Relaxation rate of a birth–death process with cooperative self-activation

A count n = 0, 1, 2, … rises by one at rate b(n) = 8 + 12n²/(n² + 16) (inflow + cooperative self-activation) and falls by one at rate d(n) = 0.02n(n − 1)(n − 2) + 16 min(n, 2) (three-body loss + service). Bound the generator's gap Δ, with no cut-off on n.

Bounds are rounded outwards (lower ones down, upper ones up), and the constant B in Hardy's inequality is rounded up. Percentages come from the printed bounds.

For any observable f, the differences f(n+1) − f(n) decay under a tridiagonal matrix whose row n is −d(n), a(n) = b(n) + d(n+1), −b(n+1). Constants drop out, so its lowest level is Δ. A positive trial vector with successive ratios v(n) gives Chen's Barta-type bound Δ ≥ inf κ(n), κ = a(n) − d(n)/v(n−1) − b(n+1)v(n).
With v = 1, κ = (3n⁶ + 3n⁵ + 93n⁴ − 3n³ + 720n² − 20016n − 9600)/[50(n² + 2n + 17)(n² + 16)] for n ≥ 2, and runs 260/17, 14.3, −1.8, −1.32, −0.597, 0.209, …. Its least value is at n = 2, and gives no bound.
With v = 3/2, κ = (n⁷ + 8n⁶ + 38n⁵ + 316n⁴ + 433n³ + 19108n² − 56304n + 228800)/[150(n² + 2n + 17)(n² + 16)] for n ≥ 2, and runs 186/17, 14.4, 203/75, 179/75, 2.57, 3.12, …. Its least value is at n = 3, so Δ ≥ 179/75.

From π(n+1)/π(n) = b(n)/d(n+1), the equilibrium π runs 0.585, 0.292, 0.080, 0.026, 0.0098, 0.0041, …, with median 0. Hardy's inequality gives Δ ≥ 1/(4B), where B is the largest product of a tail's probability and the resistance Σ1/(πb) between it and the median. From the unrounded π, the largest is 0.00327 × 28.1 for n ≥ 6. So Δ ≥ 1/(4 × 0.0919) ≥ 2.72.

To force κ ≥ x, take p(n) = b(n+1)v(n) from the pivots p(n) = a(n) − x − b(n)d(n)/p(n−1). Long values of b, d and a are shown to five digits, but used unrounded:
n | b | d | a | p at x = 5.6, rounded down | at 5.7, up
0 | 8 | 0 | 24 | 18.4 | 18.3
1 | 148/17 | 16 | 692/17 | 27.5 | 27.4
2 | 10.4 | 32 | 42.52 | 24.8 | 24.7
3 | 12.32 | 32.12 | 44.8 | 23.2 | 23.1
4 | 14 | 32.48 | 47.2 | 22 | 21.9
5 | 628/41 | 33.2 | 49.717 | 21 | 20.8
6 | 212/13 | 34.4 | 3413/65 | 20.1 | 19.9
7 | 1108/65 | 36.2 | 55.766 | 19.4 | 19.1
8 | 17.6 | 38.72 | 59.68 | 18.9 | 18.4
9 | 1748/97 | 42.08 | 64.421 | 18.6 | 17.6
10 | 532/29 | 46.4 | 70.145 | 18.7 | 16.1
11 | 2548/137 | 51.8 | 76.999 | – | 11.5
12 | 18.8 | 58.4 | 85.12 | – | −16
As p(10) ≥ b(11), continue with v = 1. Then κ(11 + j) − 5.6 ≥ (3j⁶ + 201j⁵ + 5423j⁴ + 74699j³ + 535914j² + 1702160j + 875200)/[50(j² + 24j + 160)(j² + 22j + 137)] ≥ 0, so Δ ≥ 5.6. The pivot −16 shows that a finite block has a level at or below 5.7, so Δ ≤ 5.7.

The same two tests, with x optimized:
pivots kept | tail v | Δ ≥ | Δ ≤ | width over the best upper bound | seconds
2 | 3/2 | 2.38 | 17.9 | 275% | 0.1
5 | 10/7 | 3.18 | 9.69 | 115% | 0.2
7 | 4/3 | 5.12 | 7.22 | 37% | 0.2
10 | 51/50 | 5.6324 | 5.87 | 4.2% | 0.2
12 | 1 | 5.6389 | 5.677 | 0.68% | 0.1
15 | 1 | 5.64218 | 5.64287 | 0.012% | 0.2
17 | 1 | 5.64226 | 5.64229 | <0.001% | 0.2

So 5.64226 ≤ Δ ≤ 5.64229, a width of under 0.001% of the upper bound. Hardy reaches 48% of that bound, and v = 3/2 reaches 42%. The test function n has ⟨b⟩/Var n ≈ 8.626/0.8812, about 1.73 times that bound (uncertified).